Squares of differential operators for a quartic dispersion

(a) On the line, with p = −i d/dx, let H = p⁴ + 3p² + (1/2)x⁴. Enclose E₀, the infimum of ⟨H⟩.
(b) As in (a), with H = p⁴ + 3p² + x⁴.
(c) As in (a), with H = p⁴ + 3p² + 6x⁴.

Bounds are rounded outwards (lower ones down, upper ones up). Gaps and percentages come from the rounded numbers as printed.

(a) H is real, so take ψ real. Products are reduced by parts: ∫fψψ′ = −½∫f′ψ², ∫fψ′ψ″ = −½∫f′ψ′² and ∫fψψ″ = ∫(½f″ψ² − fψ′²).

The squares
  ‖ψ″ + (1/2)ψ‖² = ⟨p⁴ − p² + 1/4⟩
  (1/2)‖x²ψ − ψ‖² = ⟨(1/2)x⁴ − x² + 1/2⟩
  4‖ψ′ + (1/2)xψ‖² = ⟨4p² + x² − 2⟩
add up to ⟨H − 5/4⟩, so E₀ ≥ 5/4 = 1.25.

The state e^(−x²/3) has ⟨p⁴⟩ = 1/3, ⟨p²⟩ = 1/3 and ⟨x⁴⟩ = 27/16, so E₀ ≤ 1/3 + 1 + 27/32 = 209/96 < 2.178.

The state (1 + x²/4)e^(−x²/2) has ⟨p⁴⟩ = 105/332, ⟨p²⟩ = 55/166 and ⟨x⁴⟩ = 537/332, so E₀ ≤ 105/332 + 165/166 + 537/664 = 1407/664 < 2.119.

So 1.250 ≤ E₀ ≤ 2.119, a gap of 41% of the height above the least value of H's Weyl symbol (2.11). Numerically (uncertified) E₀ ≈ 2.1055. On the same scale the lower bound misses it by 41%, and the upper bounds 2.178 and 2.119 by 3.4% and 0.64%.

(b) The squares
  ‖ψ″ + (1/4)ψ‖² = ⟨p⁴ − (1/2)p² + 1/16⟩
  ‖x²ψ − (3/4)ψ‖² = ⟨x⁴ − (3/2)x² + 9/16⟩
  (7/2)‖ψ′ + (9/14)xψ‖² = ⟨(7/2)p² + (81/56)x² − 9/4⟩
  (3/56)‖xψ‖² = ⟨(3/56)x²⟩
add up to ⟨H − 13/8⟩, so E₀ ≥ 13/8 = 1.625.

Mixing xψ′ into the squares does better:
  ‖ψ″ + x²ψ + (7/5)xψ′ + (2/5)ψ‖² = ⟨p⁴ − (1/25)px²p − (11/5)p² + x⁴ − (17/5)x² + 8/5⟩
  (1/25)‖xψ′ + ψ‖² = ⟨(1/25)px²p⟩
  (26/5)‖ψ′ + (21/26)xψ‖² = ⟨(26/5)p² + (441/130)x² − 21/5⟩
  (1/130)‖xψ‖² = ⟨(1/130)x²⟩
These add up to ⟨H − 13/5⟩, so E₀ ≥ 13/5 = 2.6.

The state e^(−3x²/8) has ⟨p⁴⟩ = 27/64, ⟨p²⟩ = 3/8 and ⟨x⁴⟩ = 4/3, so E₀ ≤ 27/64 + 9/8 + 4/3 = 553/192 < 2.881.

The state (1 + x²/3)e^(−2x²/3) has ⟨p⁴⟩ = 140/249, ⟨p²⟩ = 110/249 and ⟨x⁴⟩ = 4833/5312, so E₀ ≤ 140/249 + 110/83 + 4833/5312 = 44579/15936 < 2.798.

So 2.600 ≤ E₀ ≤ 2.798, a gap of 7.2% of the height above the least value of H's Weyl symbol (2.75). Numerically (uncertified) E₀ ≈ 2.7499. On the same scale the lower bounds 1.625 and 2.600 miss it by 41% and 5.5%, and the upper bounds 2.881 and 2.798 by 4.8% and 1.7%.

(c) The squares
  ‖ψ″ + (2/3)ψ‖² = ⟨p⁴ − (4/3)p² + 4/9⟩
  6‖x²ψ − (4/9)ψ‖² = ⟨6x⁴ − (16/3)x² + 32/27⟩
  (13/3)‖ψ′ + (14/13)xψ‖² = ⟨(13/3)p² + (196/39)x² − 14/3⟩
  (4/13)‖xψ‖² = ⟨(4/13)x²⟩
add up to ⟨H − 82/27⟩, so E₀ ≥ 82/27 > 3.03.

Mixing xψ′ into the squares does better:
  ‖ψ″ + (61/25)x²ψ + (11/5)xψ′ + (21/25)ψ‖² = ⟨p⁴ − (1/25)px²p − (97/25)p² + (3721/625)x⁴ − (7503/625)x² + 2336/625⟩
  (29/625)‖x²ψ + (20/29)xψ′ − (6/29)ψ‖² = ⟨(16/725)px²p + (29/625)x⁴ − (72/625)x² + 156/18125⟩
  (13/725)‖xψ′ − (1/13)ψ‖² = ⟨(13/725)px²p + 14/9425⟩
  (172/25)‖ψ′ + (57/43)xψ‖² = ⟨(172/25)p² + (12996/1075)x² − 228/25⟩
  (33/1075)‖xψ‖² = ⟨(33/1075)x²⟩
These add up to ⟨H − 1746/325⟩, so E₀ ≥ 1746/325 > 5.37.

The state e^(−3x²/4) has ⟨p⁴⟩ = 27/16, ⟨p²⟩ = 3/4 and ⟨x⁴⟩ = 1/3, so E₀ ≤ 27/16 + 9/4 + 2 = 95/16 < 5.94.

The state (1 + x²/2)e^(−x²) has ⟨p⁴⟩ = 105/83, ⟨p²⟩ = 55/83 and ⟨x⁴⟩ = 537/1328, so E₀ ≤ 105/83 + 165/83 + 1611/664 = 3771/664 < 5.68.

So 5.37 ≤ E₀ ≤ 5.68, a gap of 5.5% of the height above the least value of H's Weyl symbol (5.62). Numerically (uncertified) E₀ ≈ 5.620. On the same scale the lower bounds 3.03 and 5.37 miss it by 46% and 4.4%, and the upper bounds 5.94 and 5.68 by 5.7% and 1.1%.